Glauber dynamics of the Ising ferromagnet in a field on the Lieb lattice

Every site of the Lieb lattice (each corner site has 4 neighbours; each edge site has 2 neighbours) has a spin + or −. A configuration's weight has a factor 2 per bond with equal spins and 3 per +. At rate 1 each site is redrawn given the rest. Bound the generator's least nonzero decay rate Δ, for all large periodic systems whose sides are multiples of 6 cells.

All bounds and ranges are rounded outwards (lower limits down, upper ones up). The percentage width comes from the printed bounds.

Dobrushin's bound. A one-site difference between two coupled copies heals at rate 1. It spreads to a neighbour no faster than its influence, the total variation by which it changes that neighbour's law. So Δ ≥ 1 − Σ influence. Throughout, outside neighbours are treated as independent, even if shared or adjacent, which only adds cases. A site's law, as one neighbour (the partner) changes, with one row for each value of its odds:
other neighbours | odds +:− without the partner | P(+) if the partner is +, − | influence
corner site:
+++ | 24:1 | 48/49, 12/13 | 36/637
++− | 6:1 | 12/13, 3/4 | 9/52
+−− | 3:2 | 3/4, 3/7 | 9/28
−−− | 3:8 | 3/7, 3/19 | 36/133
edge site:
+ | 6:1 | 12/13, 3/4 | 9/52
− | 3:2 | 3/4, 3/7 | 9/28
Here weighting corner and edge sites 17:12 multiplies each term by the neighbour's weight over the site's, and 1 − max((48/17)·9/28, (17/6)·9/28) gives Δ ≥ 5/56.

Pairs. Minus the generator is a sum H of projectors hₓ = 1 − (conditional average over site x), which commute unless adjacent, so H² ≥ H + Σ{h,h′} over bonds. Also {h,h′} ≥ −c(th + h′/t) for any t > 0, with c the two sites' maximal correlation given the rest. The largest distinct values:
their odds without each other | joint weights | c²
3:2, 3:2 | [[9,3], [3,4]] | 27²/(12·7·12·7) = 81/784
So the largest c equals the largest influence, and this gains nothing on Dobrushin.

The coefficient of h may depend on the other sites, which h leaves alone. An exact check shows {h,h′} + ah + a′h′ ≥ 0 with these a, listed by the site's odds without its partner, for partner +, −:
corner site: 24:1 → 0.17, −0.06; 6:1 → 0.25, 0; 3:2 → 0.34, 0.11; 3:8 → 0.35, 0.17
edge site: 6:1 → 0.34, 0.11; 3:2 → 0.57, 0.34
Over its bonds, a site's a add up, for example, to 4·0.17 = 0.68 amid ++++ (corner); −0.06 + 3·0.25 = 0.69 amid +++− (corner); 2·0 + 2·0.34 = 0.68 amid ++−− (corner); 3·0.11 + 0.35 = 0.68 amid +−−− (corner); 2·0.34 = 0.68 amid ++ (edge); 0.11 + 0.57 = 0.68 amid +− (edge); 2·0.34 = 0.68 amid −− (edge). The largest possible sum is 0.69, so Δ ≥ 0.31.

Clusters. A semidefinite program shares the products in H² among the bonds and the connected sets of k sites, so that each set's Σb{h,h′} + Σah is ≥ 0 for every boundary. Then Δ ≥ 1 − Σa, summed over the sets that contain a site.
k | shapes | boundary cases | Δ ≥ (each a constant) | Δ ≥ (each a depends on the neighbours) | unknowns in the latter | seconds
2 | 1 | 8 | 0.0908 | 0.331 | 12 | 0.03
3 | 2 | 27 | 0.228 | 0.433 | 40 | 0.09
4 | 2 | 40 | 0.233 | 0.486 | 60 | 0.4
5 | 4 | 88 | 0.310 | 0.547 | 110 | 6
Without the positive products of non-neighbours, k = 5 gives 0.362.

Upper bound. Δ ≤ ⟨H²⟩/⟨H⟩ for any test function. Take Σεₓuₓ, with u = 1, −1 on +, − and ε of one sign, of size 2:1 on corner and edge sites. With dₓ = hₓuₓ, the ratio is 1 + 2Σ_bonds Re(ε*ε′)⟨dd′⟩/Σ_sites |ε|²⟨d²⟩. Each average lies between its extremes over all boundary conditions of a surrounding patch:
patch | ⟨d²⟩ corner | ⟨d²⟩ edge | ⟨dd′⟩ | Δ ≤
6 sites (0.01 s) | 0.161 to 0.383 | 0.316 to 0.624 | −0.105 to −0.028 | 0.839
10 sites (0.03 s) | 0.165 to 0.296 | 0.326 to 0.392 | −0.063 to −0.0298 | 0.758
14 sites (0.06 s) | 0.167 to 0.252 | 0.327 to 0.371 | −0.0524 to −0.0303 | 0.723
20 sites (2 s) | 0.169 to 0.193 | 0.328 to 0.349 | −0.0396 to −0.0307 | 0.666
Per cell, the last is 1 + (−16·0.0307)/(4·0.193 + 2·0.349). So 0.547 ≤ Δ ≤ 0.666, a width of 18% of the upper bound.